A one-dimensional cluster A₂B₂ with contact forces

The real line holds two bosons A of mass 3 and two bosons B of mass 2. H = Σpᵢ²/2mᵢ + Σgᵢⱼδ(xᵢ − xⱼ) over six pairs (ħ = 1), where g(AA) = −1, g(AB) = −1 and g(BB) = −4. Is A₂B₂ stable, and where is the bottom E of its spectrum?

Decimal bounds, including those on the margin of stability, are rounded outwards (lower ones down, upper ones up). Percentages come from the printed bounds.

A pair of reduced mass μ has the cusp exp(−κ|x|), with κ = −μg: κ(AA) = 1 × 3/2 = 3/2, κ(AB) = 1 × 6/5 = 6/5 and κ(BB) = 4 × 1 = 4. So A₂ is bound at −½ × 3/2 × 1 = −3/4, AB is bound at −½ × 6/5 × 1 = −3/5 and B₂ is bound at −½ × 4 × 4 = −8.

Hall–Post: the internal kinetic energy is the sum of the pairs' relative ones with weights (mᵢ + mⱼ)/10, and each weight divides that pair's energy. That gives E ≥ −(3/4)/(3/5) − 4 × (3/5)/(1/2) − 8/(2/5) = −521/20 = −26.0500.

Barta: E is at least the least Hψ/ψ of any positive ψ. The product ψ of the six cusps cancels every δ, and decays in each gap at the rate a = Σκ of the pairs spanning it. With vᵢ = −∂ᵢ ln ψ/mᵢ, the four orderings up to reflection have
ordering | a | v | Hψ/ψ = −Σ½mv² | probability
AABB | 39/10, 24/5, 32/5 | −13/10, −3/10, −4/5, 16/5 | −507/200 − 27/200 − 16/25 − 256/25 = −271/20 | 0.4364
ABAB | 39/10, 79/10, 32/5 | −13/10, −2, 1/2, 16/5 | −507/200 − 4 − 3/8 − 256/25 = −343/20 | 0.2652
ABBA | 39/10, 79/10, 39/10 | −13/10, −2, 2, 13/10 | −507/200 − 4 − 4 − 507/200 = −1307/100 | 0.2176
BAAB | 32/5, 79/10, 32/5 | −16/5, −1/2, 1/2, 16/5 | −256/25 − 3/8 − 3/8 − 256/25 = −2123/100 | 0.0808
The least value, in BAAB, proves E ≥ −2123/100 = −21.2300. The probabilities go as 1/Πa, halved for ABBA and BAAB with no separate mirror image, and averaging with their unrounded values gives E ≤ −15.0207.

The v need not be a gradient. Squaring ∂ᵢ + mᵢvᵢ proves E ≥ −max Σ½mv² whenever the separation speeds of two neighbours, before and after their exchange, add up to at least −2g: 2 for AA, 2 for AB and 8 for BB. The optimum rounds to this, with v reversed and negated in mirror images.
ordering | v | Σ½mv²
AABB | −1.43, −0.43, −0.61, 3.39 | 15.2089
ABAB | −1.45, −1.64, 0.54, 2.99 | 15.22085
ABBA | −1.55, −2, 2, 1.55 | 15.2075
BAAB | −2.69, −0.5, 0.5, 2.69 | 15.2222
In AABB, for instance, AA has 2 × 1 = 2, AB has −0.18 + 2.18 = 2 with ABAB and BB has 2 × 4 = 8. Hence E ≥ −15.2222.

For an upper bound, let the rate in a gap depend freely on the two groups that it separates: a = 4.3 for A–AB₂, 6.3 for B–A₂B, 5.3 for A₂–B₂ and 8 for AB–AB.
ordering | probability, rounded to sum to 1 | v | Σ½mv² | contacts Σga
AABB | 0.4213 | −43/30, −1/3, −0.5, 3.15 | 13.42 | −4.3 − 5.3 − 25.2 = −34.8
ABAB | 0.2791 | −43/30, −1.85, 17/30, 3.15 | 16.91 | −4.3 − 8 − 6.3 = −18.6
ABBA | 0.2044 | −43/30, −1.85, 1.85, 43/30 | 13.01 | −4.3 − 32 − 4.3 = −40.6
BAAB | 0.0952 | −3.15, −17/30, 17/30, 3.15 | 20.81 | −6.3 − 8 − 6.3 = −20.6
The unrounded entries give E ≤ −15.0989, and sums of 3, 8 and 24 such functions, with identical particles told apart and then symmetrized, give −15.1250, −15.1482 and −15.1520 (0.72 s).

Against E ≤ −15.1520, relative gaps are 72% for Hall–Post, 40% for Barta and 0.41% for the unrounded v, whose bound is −15.2137 (6 ms). Uncertified, the optimum's multipliers (and the trial state) give probability 0.400 (0.408) to AABB, 0.293 (0.284) to ABAB and 0.188 (0.202) to ABBA, the trial state's three likeliest orderings, while ⟨δ⟩ is 2.53 (2.55) for AA, 2.63 (2.61) for AB and 4.35 (4.34) for BB.

The same bound on the fragments gives thresholds of at least −10.5020 for A + AB₂, −35/4 for A₂ + B₂, at least −2.5975 for B + A₂B and −6/5 for AB + AB. So A₂B₂ is stable, by at least 4.6500, or about 31% of |E|.